Second-order bounds on the dipole moment μ_y of 2,2,2-trifluoroethanol

2,2,2-Trifluoroethanol, C₂H₃F₃O, has the SMILES OCC(F)(F)F, whose order numbers its heavy atoms. The conformer taken has these (x, y, z) in Å: O1 (0.06, −0.53, −1.54), C2 (0.17, 0.45, −0.53), C3 (0.04, −0.14, 0.86), F4 (0.08, 0.83, 1.80), F5 (1.02, −1.02, 1.13), F6 (−1.14, −0.80, 0.98), H on O1 (−0.81, −0.95, −1.45), H on C2 (−0.59, 1.25, −0.62), H on C2 (1.16, 0.91, −0.63). Ĥ is the Coulomb Hamiltonian of 8 electrons (42 more are frozen) in 7 orbitals: 22a² 23a² 24a² 25a² of Hartree–Fock (RHF) in cc-pVDZ, and the span of their 3 most occupied MP2 natural virtuals. Its rounded integrals define a finite-basis problem, not the continuum one. Energies are in Eh, with totals counted from E(RHF) = −450.690 Eh. The Fock levels are 22a −0.623 (37% on O1), 23a −0.618 (29% on O1), 24a −0.536 (43% on O1), 25a −0.485 (67% on O1), 26a 0.612, 27a 0.826 and 28a 0.980. Percentages are uncertified weights of orbitals on atoms and, below, of vectors in excitations i → a of the RHF determinant (only the largest are listed).

ψ is the lowest of 490 ¹A states (in C₁), and A is the dipole moment μ_y, Σqy over all charges q, about the centre of nuclear charge (in D). Operators are projected on these states. Enclose ⟨A⟩ in ψ with a width quadratic in the error of the trial states φ: Ritz vectors in the Hartree–Fock determinant's Krylov spaces. A sharp floor under the second level may be used. Bounds are rounded outwards. Widths are taken from the printed bounds; other table entries, intermediate steps and diagnostics use unrounded values.

As exceptions, shares of the width and ratios quoted in the text come from the printed numbers. The bound s on the sine of φ's angle to ψ is rounded up.

The one-electron matrix of A has the rounded eigenvalues −5.06, −2.3, −1.2, −0.97, 0.44, 1.36, 1.66, and the frozen electrons add 5.32. Filling the unrounded ones from either end with 4 pairs gives A₋ = −13.8 ≤ A ≤ A₊ = 10.3. The second ¹A level (84% 25a → 26a), rounded down, is β = 0.682. A verified Cholesky factorization of Ĥ − β plus a rank-one term proves that only ψ lies below it (this step needs the whole matrix, and is not timed below). Let E and a be the means in φ, r = (Ĥ − E)φ, σ = ‖r‖ and f = (A − a)φ. By Temple and Eckart, the sine of φ's angle to ψ is at most s = σ/√(σ² + (β − E)²).

For x ⊥ φ, subtracting [Ĥ, |x⟩⟨φ| − |φ⟩⟨x|] from A leaves ⟨A⟩ unchanged since ψ is an eigenstate (the hypervirial theorem). In φ, the mean becomes a′ = a − 2⟨r, x⟩ and the spread ρ = ‖f − Kx‖, where K is Ĥ − E projected off φ. Splitting ψ along and across φ then puts ⟨A⟩ between a′ ∓ 2sρ + s²(A∓ − a′ ∓ 2σ‖x‖), and solving Kx ≈ f removes the term linear in s.

Krylov 4 has E = −0.0405 and σ = 0.008268, so s = 0.008268/√(0.008268² + 0.7225²) ≈ 0.0115. It has a = 1.16032, ‖f‖ = 2.513 and ⟨r, f⟩ = −0.00135. On f, K has mean 1.0434 and root mean square 1.0727, so the best multiple is x = (1.0434/1.0727²) f = 0.907 f, with ρ = 2.513×√(1 − (1.0434/1.0727)²) ≈ 0.583. With x minimizing ρ among m vectors f, Kf, …:
m | ms | ρ | ‖x‖ | a′ | 2sρ | lower | upper
0 | – | 2.51 | 0 | 1.16032 | 0.0575 | 1.10 | 1.22
1 | 0.8 | 0.583 | 2.28 | 1.16278 | 0.0134 | 1.147 | 1.178
2 | 3 | 0.261 | 2.49 | 1.16310 | 0.00598 | 1.155 | 1.171
4 | 5 | 0.0509 | 2.58 | 1.16352 | 0.00116 | 1.1603 | 1.1659
8 | 8 | 0.00357 | 2.58 | 1.16343 | 8.16×10⁻⁵ | 1.1613 | 1.1648
16 | 11 | 1.55×10⁻⁵ | 2.58 | 1.16343 | 3.55×10⁻⁷ | 1.1614 | 1.1647

At m = 8 the bounds are 1.16343 − 8.16×10⁻⁵ − 0.000131×(14.96 + 0.043) and 1.16343 + 8.16×10⁻⁵ + 0.000131×(9.14 + 0.043). The two terms in ρ are then 4.7% of the width, against 96% at m = 0. The last x is 48% 24a → 26a, 15% 22a → 27a and 9.0% 23a → 26a, and its largest contributions to a′ − a are 0.0021 (22a → 27a), −0.00099 (25a → 28a) and 0.00075 (22a → 26a).

Diagonalization gives 1.16340, from which these errors are counted. Each row uses the first m within 15% of its best width, and the last column divides its width by 0.0257, the distance from RHF's 1.1891 to the uncertified true 1.1634 (A₋ or A₊ marks a bound no better than that):
φ | dimension | σ | s | error of a | of the last a′ | width at m = 0 | m used | lower | upper | relative width
RHF | 1 | 0.306 | 0.410 | 0.026 | 0.029 | 8.6 | 2 | −2.0 | 3.4 | 210
Krylov 2 | 2 | 0.0602 | 0.0832 | −0.00043 | 0.0018 | 1.1 | 4 | 1.04 | 1.25 | 8.2
Krylov 4 | 4 | 0.00827 | 0.0115 | −0.0031 | 3.0×10⁻⁵ | 0.12 | 8 | 1.1613 | 1.1648 | 0.14
Krylov 6 | 6 | 0.00182 | 0.00252 | −0.0013 | 1.5×10⁻⁶ | 0.026 | 16 | 1.16330 | 1.16346 | 0.0062

From Krylov 2 to Krylov 6, s falls 33-fold, the plain width 42-fold and the corrected one 1300-fold. The RHF value, 1.189092, is first excluded by Krylov 4, and Krylov 6 proves that correlation in this space lowers ⟨A⟩ by 0.02563 to 0.02580 D. ⟨A⟩ is positive, as Krylov 2 is the first to prove. Of the uncertified shift, −0.0257, changes of occupation (chiefly 22a −0.013, 25a −0.010, 26a +0.010, 27a +0.013 and 28a +0.013) supply −0.0153. The other −0.0104 is off-diagonal, A_pq times the density matrix, with its largest terms from 23a–25a (2×1.48×(−0.00516) ≈ −0.015), 22a–24a (2×1.55×(−0.00296) ≈ −0.0092) and 22a–27a (2×0.920×0.00474 ≈ 0.0087).

Changing C3–F4 from 1.35 Å (moving its two sides rigidly), with new orbitals, Krylov 6 gives:
C3–F4 | RHF | range | s | m | ρ | a′ | lower | upper
1.20 Å | 1.737 | [−13.4, 10.6] | 0.0026 | 16 | 1.3×10⁻⁵ | 1.70826 | 1.70816 | 1.70832
1.60 Å | 0.33 | [−12.6, 13] | 0.0054 | 16 | 2.9×10⁻⁵ | 0.28002 | 0.27965 | 0.28038
1.80 Å | −0.359 | [−16, 18.2] | 0.013 | 8 | 0.0063 | −0.2691 | −0.2719 | −0.2658
2.20 Å | −1.735 | [−19.7, 8.7] | 0.12 | 8 | 0.033 | −1.19 | −1.45 | −1.04

So ⟨A⟩ falls at each step from 1.20 Å to 2.20 Å, and it has opposite signs at 1.60 Å and 1.80 Å.